An off-centre donor in a parabolic wire and a parallel magnetic field

The confinement has ω_x = 1 and ω_y = 1, and B = 2 lies along z. In effective atomic units and without spin, H = ½(p + A)² + ½(x − 2)² + ½y² − 1/r, with A = (−y, x, 0). Enclose E, the lowest level with even parity under z → −z, in the 3D continuum.

Bounds, including intermediate ones, are rounded outwards (lower ones down, upper ones up). Gaps and percentages come from the printed numbers.

Expanded, H = H₀ − 1/r with H₀ = ½p² + ρ² − 2x + L_z + 2, where ρ² = x² + y². Its normal modes have Ω⁴ − 6Ω² + 1 = 0, or Ω = 0.4142 and 2.414, and motion along z is free. So its spectrum in the sector starts at E₀ ≈ 1.414.

By the diamagnetic inequality, 0.315(p + A)² − 1/r ≥ −0.5/0.63. The rest of H is at least 0.7119, so E ≥ −0.0818. Giving 0.12p² to the attraction puts its level n = 1 at −0.5/0.24. Then H₀ − 0.12p² has Ω⁴ − 5.04Ω² + 0.2704 = 0, or Ω = 0.2329 and 2.233; and a classical minimum of −12/13, so it's at least 0.3098. Together, E ≥ −1.7736. From above, the trial function e^(−λr) with nℓ, m = 1s, 0 has ⟨H⟩ = 0.5λ² − λ + 2 + 2/λ², and λ = 1.7 gives E ≤ 2.4371.

To prove E ≥ ε, show that H − ε has no negative eigenvalue. For a share t of the kinetic energy, write H − ε = [t(p² + λ²)/2 − 1/r] + W. The bracket is diagonal in the Sturmians, which are Coulomb functions with the common exponent λ and ⟨1/r⟩ = 1. Its entries are tλn − 1, with n = radial nodes + ℓ + 1, so only the first few are negative. If W ≥ 0, then W ≥ WP(PWP)⁻¹PW for any projector P (Aronszajn), and with P on a few Sturmians that leaves a finite matrix. For one function φ, with w = ⟨s, Wφ⟩ on each Sturmian s, the determinant changes sign, so that one negative eigenvalue is lifted, if ⟨φ, Wφ⟩ + Σw²/(tλn − 1) < 0. Sturmians left out of a table have w = 0.

Take t = 0.18, λ = 3 and ε = −0.1. Then H₀ − 0.09p² has Ω⁴ − 5.28Ω² + 0.4096 = 0, or Ω = 0.280625 and 2.28062; and a classical minimum of −0.5625, so it's at least 0.71812. That is at least ε + tλ²/2 = 0.71, so W ≥ 0. For the single Sturmian φ with nℓ, m = 1s, 0, which L_z annihilates,
  Wφ = [2.46/r − 2.4 + ρ² − 2x]φ.
The table has each operator's element between s and φ at λ = 1. By scaling, w is their sum with the weights −2.4/3 = −0.8, 1/3³ ≈ 0.037037 and −2/3² ≈ −0.22222, plus 2.46 for s = φ.
s (nℓ, m) | overlap | ρ² | x | w | tλn − 1 | w²/(tλn − 1)
1s, 0 | 1 | 2 | 0 | 1.734 | −0.46 | −6.536
2s, 0 | −√2/2 | −3√2 | 0 | 0.4086 | 0.08 | 2.087
2p, 1 | 0 | 0 | −1 | 0.2222 | 0.08 | 0.6172
2p, −1 | 0 | 0 | 1 | −0.2222 | 0.08 | 0.6172
3s, 0 | 0 | 2√3 | 0 | 0.1283 | 0.62 | 0.02655
3p, 1 | 0 | 0 | 1/2 | −0.1111 | 0.62 | 0.01991
3p, −1 | 0 | 0 | −1/2 | 0.1111 | 0.62 | 0.01991
3d, 0 | 0 | −√6 | 0 | −0.09072 | 0.62 | 0.013
4s, 0 | 0 | −1 | 0 | −0.03704 | 1.16 | 0.0012
4d, 0 | 0 | 1 | 0 | 0.03704 | 1.16 | 0.0012
The last column and ⟨φ, Wφ⟩ = 1.734 add up to −1.4 < 0. That lifts the bracket's only negative entry, so E ≥ −0.1.

Now P takes all Sturmians with n ≤ N. The upper bound is Rayleigh–Ritz's in the same shells, with its own λ, and both are checked in interval arithmetic.
N | functions | λ | t | lower | upper | gap/binding | seconds, given λ
1 | 1 | 2.9 | 0.19 | −0.2 | 2.5 | 6.8 | 0.01
2 | 4 | 2.8 | 0.14 | 0.37 | 1.78 | 3.6 | 0.02
3 | 10 | 2.8 | 0.103 | 0.66 | 1.55 | 2.2 | 0.02
5 | 35 | 4 | 0.052 | 0.81 | 1.28 | 1.2 | 0.02
7 | 84 | 4 | 0.045 | 0.923 | 1.14 | 0.55 | 0.05
10 | 220 | 4 | 0.039 | 0.972 | 1.050 | 0.20 | 0.2
14 | 560 | 4 | 0.038 | 1.000 | 1.017 | 0.043 | 2
λ and t are only roughly tuned in each row, so a row can do worse than an earlier bound. With E₀ ≈ 1.4142, the binding energy obeys 0.397 ≤ E₀ − E ≤ 0.415, and relative gaps use its lower end. The earlier lower bounds fall short of the best upper one by 277% (diamagnetic inequality), 703% (shared kinetic energy) and 281% (one-function projection).

Keeping only the lowest angular momenta, at N = 10 and the same λ, with t searched afresh:
max ℓ | its weight in ψ at N = 14 (uncertified) | lower | upper
0 | 0.0727 | −0.1 | 2.4
1 | 0.1438 | 0.46 | 1.70
2 | 0.1769 | 0.69 | 1.48
3 | 0.1794 | 0.82 | 1.33
4 | 0.1519 | 0.88 | 1.23

The best Ritz function's moments (uncertified), with the first trial's in brackets, are ⟨1/r⟩ ≈ 0.525 (1.70), ⟨x²⟩ ≈ 3.39 (0.346), ⟨y²⟩ ≈ 0.336 (0.346), ⟨z²⟩ ≈ 1.69 (0.346), ⟨x⟩ ≈ 1.73 (0) and ⟨L_z⟩ ≈ −2.98 (0).

Varying a factor on the confining frequencies:
factor | E₀ | binding at least | at most
0.3 | 1.044 | 0.86964 | 0.86967
0.7 | 1.221 | 0.4708 | 0.4783
1 | 1.414 | 0.397 | 0.415